Two-dimensional LiH³⁺ at a bond length of 0.5 in a trap: a lower bound from the local energy, built term by term

An electron moves in the xz plane around two fixed nuclei on the z axis: A, of charge 3, at z = −0.25, and B, of charge 1, at z = 0.25. Its distances are a from A, b from B and r from the origin. A harmonic trap of frequency 8 is centred on the origin. E is the ground-state energy. In atomic units, without the constant Coulomb energy between A and B,
  H = −∇²/2 + V, with V = −3/a − 1/b + 32r².
A large variational calculation gives E ≈ −17.2501 (computed). The task is to prove a lower bound without a basis set.

Use the elliptic coordinates λ = 2(a + b) and μ = 2(a − b), and let p = λ² − μ², so that λ ≥ 1, −1 ≤ μ ≤ 1 and V = 2(−1 + λ² + μ²) − 16λ/p + 8μ/p. The lowest state is unique and has no nodes, so it is a function of λ and μ. With Δ = ∇²,
  |∇λ|² = 16(λ² − 1)/p, |∇μ|² = 16(1 − μ²)/p, ∇λ·∇μ = 0, Δλ = 16λ/p, Δμ = −16μ/p.

The local energy of φ = exp(−S) is
  W = Hφ/φ = V + ΔS/2 − |∇S|²/2.
For any state ψ of this form, integration by parts gives ⟨ψ|H − W|ψ⟩ = ∫|∇ψ − ψ∇φ/φ|²/2 ≥ 0, so E ≥ inf W (Barta's inequality). Here S must be finite inside the region. It may have cusps, but no kink across a line, which would add a delta function to W. W is concave in the coefficients of S, so optimizing them is a convex problem with one constraint for each configuration, and only a few constraints are active. Adding a multiple of f to S changes W at the rate Δf/2 − ∇S·∇f. It can raise the best bound by at most its coefficient times the sum of these rates, weighted by the active constraints' Lagrange multipliers. Limits are for ε → 0⁺. Where W diverges, the constraint is that its leading coefficient is not negative, and the rates are those of that coefficient. The rates use the printed coefficients. Multipliers and optimized values are only computed. The multipliers add up to 1, apart from those where W diverges, and negligible ones are left out. “Proved” means that W ≥ the bound, with its denominators cleared, was verified rigorously for all configurations by Bernstein subdivision. Proved bounds are rounded down, and the gaps and their percentages come from the bounds and E as printed.

Start with S = αλ + βμ, for which
  W = −8α²(λ² − 1)/p − 8β²(1 − μ²)/p + 2(−1 + λ² + μ²) + 8(α − 2)λ/p + 8(1 − β)μ/p.
With β = 1 and α = 2, E ≥ −30 is proved, which leaves a gap of 13 to the computed E.
At the optimum, the active constraints are:
  (1) λ = 1.131, μ = 1 (on the axis, 0.033 from B): multiplier 0.51
  (2) λ = 1.13, μ = −1 (on the axis, 0.033 from A): multiplier 0.49
Constraint (1) lies on μ = 1, where
  W = −8α² + 2λ² + 8(1 − β)/(λ² − 1) + 8(α − 2)λ/(λ² − 1).

Each new term comes from a scan of simple ones, with constants sized from the variational wave function. Every candidate in turn is added, with all the coefficients roughly optimized, and one is picked by how much of the gap it closes, with a penalty for a long Δf. The other candidates shown are sampled afterwards, favouring those that gain, but leaving out any that beat it or nearly tie. Pairs of the candidates shown are tried too, though some may be skipped. A pair is kept only if it looks clearly better than those tried that include the term picked and have no tiny coefficient. The search also tries dropping a term that it added earlier, or changing any constant in it. These tries are reported only when they are adopted.

Round 1. About 50 candidates are tried for a term γf, including these:
  f = ln(2 + μ), Δf = (16(μ² − 1)/(2 + μ)² − 16μ/(2 + μ))/p.
  f = μ²/(5 + λ), Δf = (32(1 − 2μ²)/(5 + λ) − 16λμ²/(5 + λ)² + 32μ²(λ² − 1)/(5 + λ)³)/p.
  f = ln(1.5 − μ), Δf = (16μ/(1.5 − μ) − 16(1 − μ²)/(1.5 − μ)²)/p.
  f = λμ³, Δf = 32λ(3μ − 4μ³)/p.
With all the coefficients optimized again:
  f | rates at (1), (2) | weighted sum | best γ | bound
  ln(2 + μ) | −9.6, 29 | 9.3 | 1.1 | −21.1
  μ²/(5 + λ) | −9.3, −9.4 | −9.3 | −1.3 | −19.3
  ln(1.5 − μ) | 57, −12 | 23 | 0.81 | −18.5
  λμ³ | −96.8, 97.3 | −1.7 | no gain (meaning under about 1% of what is left to gain)
Keep ln(1.5 − μ), so that S = αλ + βμ + γ ln(1.5 − μ).
With γ = 0.8, β = 1.753 and α = 1.6, E ≥ −18.51 is proved, which leaves a gap of 1.3.
At the optimum, the active constraints are:
  (1) λ = 1.17, μ = −0.4 (0.19 from A): multiplier 0.64
  (2) λ = 1.17, μ = −1 (on the axis, 0.043 from A): multiplier 0.36
Constraint (2) lies on μ = −1, where
  W = −8α² + 2λ² + 8(5β − 2γ − 5)/(5(λ² − 1)) + 8(α − 2)λ/(λ² − 1).

Round 2. About 50 candidates are tried for a term δf, including these:
  f = μ/λ, Δf = −32μ/(λ³p).
  f = μ²/(5 + λ).
  f = ln(0.2 + λ + μ), Δf = 80/((1 + 5λ + 5μ)²(λ + μ)).
  f = ln(λ), Δf = 16/(λ²p).
  f = μ²/(1 + λ), Δf = (32(1 − 2μ²)/(1 + λ) − 16λμ²/(1 + λ)² + 32μ²(λ² − 1)/(1 + λ)³)/p.
  f = ln(2 − μ²), Δf = (32(2μ² − 1)/(2 − μ²) + 64(μ⁴ − μ²)/(2 − μ²)²)/p.
  f = ln(5 + λ), Δf = (16λ/(5 + λ) − 16(λ² − 1)/(5 + λ)²)/p.
With all the coefficients optimized again:
  f | rates at (1), (2) | weighted sum | best δ | bound
  μ/λ | −12, 8.4 | −4.7 | −0.063 | −18.33
  μ²/(5 + λ) | 3.4, −7.0 | −0.34 | −0.21 | −18.45
  ln(0.2 + λ + μ) | −21, −0.44 | −14 | −0.0067 | −18.43
  ln(λ) | −1.8, −6.0 | −3.3 | −0.29 | −17.78
  μ²/(1 + λ) | 9.69, −18.4 | −0.42 | no gain
  ln(2 − μ²) | −12, 43 | 7.8 | 0.014 | −18.41
  ln(5 + λ) | −0.075, −0.25 | −0.14 | −9.0 | −17.57
Keep ln(5 + λ), so that S = αλ + βμ + γ ln(1.5 − μ) + δ ln(5 + λ).
With δ = −9, γ = 0.8, β = 1.718 and α = 3.102, E ≥ −17.57 is proved, which leaves a gap of 0.32.
At the optimum, the active constraints are:
  (1) λ = 1.446, μ = −0.38 (0.27 from A): multiplier 0.94
  (2) λ = 1, μ = −0.4 (between A and B, 0.15 from A): multiplier 0.06
  (3) λ = 1, μ = ε − 1 (at A): εW → 4α + 4β − 8γ/5 + 2δ/3 − 12, multiplier 2
Constraint (2) lies on λ = 1, where
  W = 2μ² + 4(6α + δ − 12)/(3(1 − μ²)) + 8(1 − β)μ/(1 − μ²) + 16γμ/((1 − μ²)(3 − 2μ)) − 32γ/(3 − 2μ)² − 8(β − 2γ/(3 − 2μ))².

Round 3. About 40 candidates are tried for a term ηf, including these:
  f = μ², Δf = 32(1 − 2μ²)/p.
  f = μ⁴, Δf = 64(3μ² − 4μ⁴)/p.
  f = λμ, Δf = 0.
  f = 1/λ², Δf = 32(2/λ² − 3/λ⁴)/p.
  f = ln(0.5 + λ − μ), Δf = 32/((1 + 2λ − 2μ)²(λ − μ)).
With all the coefficients optimized again:
  f | rates at (1), (2), (3) | weighted sum | best η | bound
  μ² | 12.8, 29.6, −8 | −2.2 | −0.040 | −17.49
  μ⁴ | 7.7, 20, −16 | −24 | −0.0058 | −17.44
  λμ | −7.3, −21, 0 | −8.1 | no gain
  1/λ² | 12, −19, −8 | −5.9 | −0.019 | −17.48
  ln(0.5 + λ − μ) | −2.3, 12, 0 | −1.4 | no gain
Keep μ⁴, so that S = αλ + βμ + γ ln(1.5 − μ) + δ ln(5 + λ) + ημ⁴.
With η = −0.006, δ = −9, γ = 0.632, β = 1.632 and α = 3.097, E ≥ −17.444 is proved, which leaves a gap of 0.19.
At the optimum, the active constraints are:
  (1) λ = 1, μ = −0.67 (between A and B, 0.083 from A): multiplier 0.38
  (2) λ = 1.45, μ = −1 (on the axis, 0.11 from A): multiplier 0.33
  (3) λ = 1.447, μ = −0.65 (0.20 from A): multiplier 0.17
  (4) λ = 1.45, μ = 0.8 (0.16 from B): multiplier 0.12
  (5) λ = 1, μ = ε − 1 (at A): εW → 4α + 4β − 8γ/5 + 2δ/3 − 16η − 12, multiplier 0.91

Round 4. About 40 candidates are tried for a term ζf, including these:
  f = λ/(0.5 + λ), Δf = (16λ/(0.5 + λ) + 16(2 − 3λ²)/(0.5 + λ)² + 32(λ³ − λ)/(0.5 + λ)³)/p.
  f = λμ², Δf = 16λ(2 − 3μ²)/p.
  f = ln(3 + λ² − μ²), Δf = (64(λ² − μ² − λ⁴ + μ⁴)/(3 + λ² − μ²)² − 64(1 − λ² − μ²)/(3 + λ² − μ²))/p.
  f = μ².
With all the coefficients optimized again:
  f | rates at (1), (2), (3), (4), (5) | weighted sum | best ζ | bound
  λ/(0.5 + λ) | 3.2, −3.3, −2.1, −2.5, 0.89 | 0.28 | 0.58 | −17.335
  λμ² | 38, −38, 12, −19, −4 | −2.0 | no gain
  ln(3 + λ² − μ²) | −1.9, −8.4, −9.1, −6.6, 5.3 | −1.0 | no gain
  μ² | 31.9, −14.5, 11.1, −7.58, −8 | 1.0 | 0.015 | −17.434
Keep λ/(0.5 + λ), so that S = αλ + βμ + γ ln(1.5 − μ) + δ ln(5 + λ) + ημ⁴ + ζλ/(0.5 + λ).
With ζ = 0.6, η = −0.006, δ = −14.2, γ = 0.63, β = 1.6274 and α = 3.8354, E ≥ −17.338 is proved, which leaves a gap of 0.088.

In all, S = 3.8354λ + 1.6274μ + 0.63 ln(1.5 − μ) − 14.2 ln(5 + λ) − 0.006μ⁴ + 0.6λ/(0.5 + λ)
gives E ≥ −17.338. The gap is 0.69% of the first one. Optimized, all the terms give −17.335, and leaving out one that was added earlier would give:
  without ln(1.5 − μ): −19.8
  without ln(5 + λ): −17.68
  without μ⁴: −17.46